Saturation field of competing exchange on a planar tiling (3.4³; 4³.6), J = (−1, 0.4, 1)

Spins 1/2 sit on an infinite planar tiling with the polygons (3.4³; 4³.6) around its vertices. Its 2D cell has twelve sites (A1 to A6, B1 to B6), and B2(0,−1) is B2 shifted by (0,−1) cells. Each cell's 24 bonds form three symmetry classes:
class 1, J₁ = −1: A1–B2(0,−1), A1–B6, A2–B1, A2–B4, A3–B3, A3–B5(−1,1), A4–B1, A4–B4, A5–B2, A5–B6(0,1), A6–B3(1,−1), A6–B5 (making squares)
class 2, J₂ = 0.4: B1–B2, B1–B3, B2–B3, B4–B5, B4–B6, B5–B6 (making triangles)
class 3, J₃ = 1: A1–A2, A1–A6(−1,0), A2–A3, A3–A5(−1,0), A4–A5, A4–A6 (making hexagons)
H = Σ J Sᵢ·Sⱼ − h Σ Sᶻᵢ counts each bond once, with ħ = 1. Bound h*, the least h at which the fully polarized state is a ground state.

Bounds are rounded outwards (lower ones down, upper ones up), and a tiny safety margin can shift even round values. Gaps come from the printed bounds.

Let p₁, p₂, p₃ average the singlet projector Π = 1/4 − S·S by class, and n average ν = 1/2 − Sᶻ. A cell's energy exceeds the polarized state's by 12p₁ − 2.4 p₂ − 6p₃ + 12hn. Since 0 ≤ Πᵢⱼ ≤ νᵢ + νⱼ, and the antiferromagnetic couplings sum to 2 at A1 and 0.8 at B1, h* ≤ 2.

Give a magnon, or one flipped spin, the amplitudes u = 7, −5, 7, 5, −7, −7, 0, −4, 4, 0, −4, 4 on A1, A2, A3, A4, A5, A6, B1, B2, B3, B4, B5, B6, changing sign with each step along the second axis. A bond's Π is then (Δu)²/2, and by class Σ(Δu)² is 8 × 3² + 4 × 5² = 172, 4 × 4² + 2 × 8² = 192 and 4 × 12² + 2 × 14² = 968. So h* ≥ (−172 + 0.4 × 192 + 968)/(2 × 310) = 1091/775 > 1.407.

This optimized state lies below the polarized one for h under its entry, by interval arithmetic.
state | h* ≥
one magnon, with Bloch phases (120°, −120°) per cell | 1.433
A search for compact bound states of two, three or four magnons found none that beats one magnon.

Spread the coefficients of 12p₁ − 2.4 p₂ − 6p₃ + 12hn over a cluster to make an operator W, perhaps with added terms whose weights cancel over equivalent places. If W ≥ 0, then summing its symmetry copies shows that no state lies below the polarized one, so h* ≤ h. Here are two of 36 clusters tried with tuned weights, each the best trade-off of bound and simplicity in its size range:
I, B1 with two of its four neighbours and two further sites: B1, B2, B3, A1(0,1), A6(−1,1)
II, B1 with its four neighbours and three further sites: B1, A2, A4, B4, B2, B3, A3, A5
The table has the best h at which a search by Newton's method certified each, to 0.001, with the number of free weights in brackets.
cluster | sites | equal weights | tuned weights | added pair terms | added three-site terms | gap relative to 1.433 | seconds
I | 5 | 1.601 | 1.441 (2) | 1.438 (4) | 1.437 (5) | 0.28% | 0.8
II | 8 | 1.531 | 1.436 (6) | 1.434 (16) | 1.434 (38) | 0.070% | 1

At h = 1.44, number the sites of II from 1 to 8 and share out these weights evenly:
Π, class 1, total 12: 3.2 over 1–2, 1–3; 3.1 over 2–4, 3–4; 5.7 over 5–8, 6–7
Π, class 2, total −2.4: 0.2 over 1–5, 1–6; −2.6 over 5–6
Π, class 3, total −6: −6 over 2–7, 3–8
ν, A sites, total 8.64: 4.2 over 2, 3; 4.44 over 7, 8
ν, B sites, total 8.64: 1.3 over 1; 1.4 over 4; 5.94 over 5, 6
With 1 to 6 flipped spins, W's lowest levels are 0.0048, 0.0069, 0.70, 2.0, 3.4, 7.7, and no other sector of flipped spins goes below the least of them. Interval Cholesky factorization proves W ≥ 0.0047 outside the polarized state, where it vanishes, so h* ≤ 1.44. The table's 1.436 comes from a separate certificate at that h, with the weights tuned to seven decimals.

The best upper bound is the table's entry for II with added pair terms, whose certificate isn't printed. So 1.433 ≤ h* ≤ 1.434. The two sides are only 0.001 apart.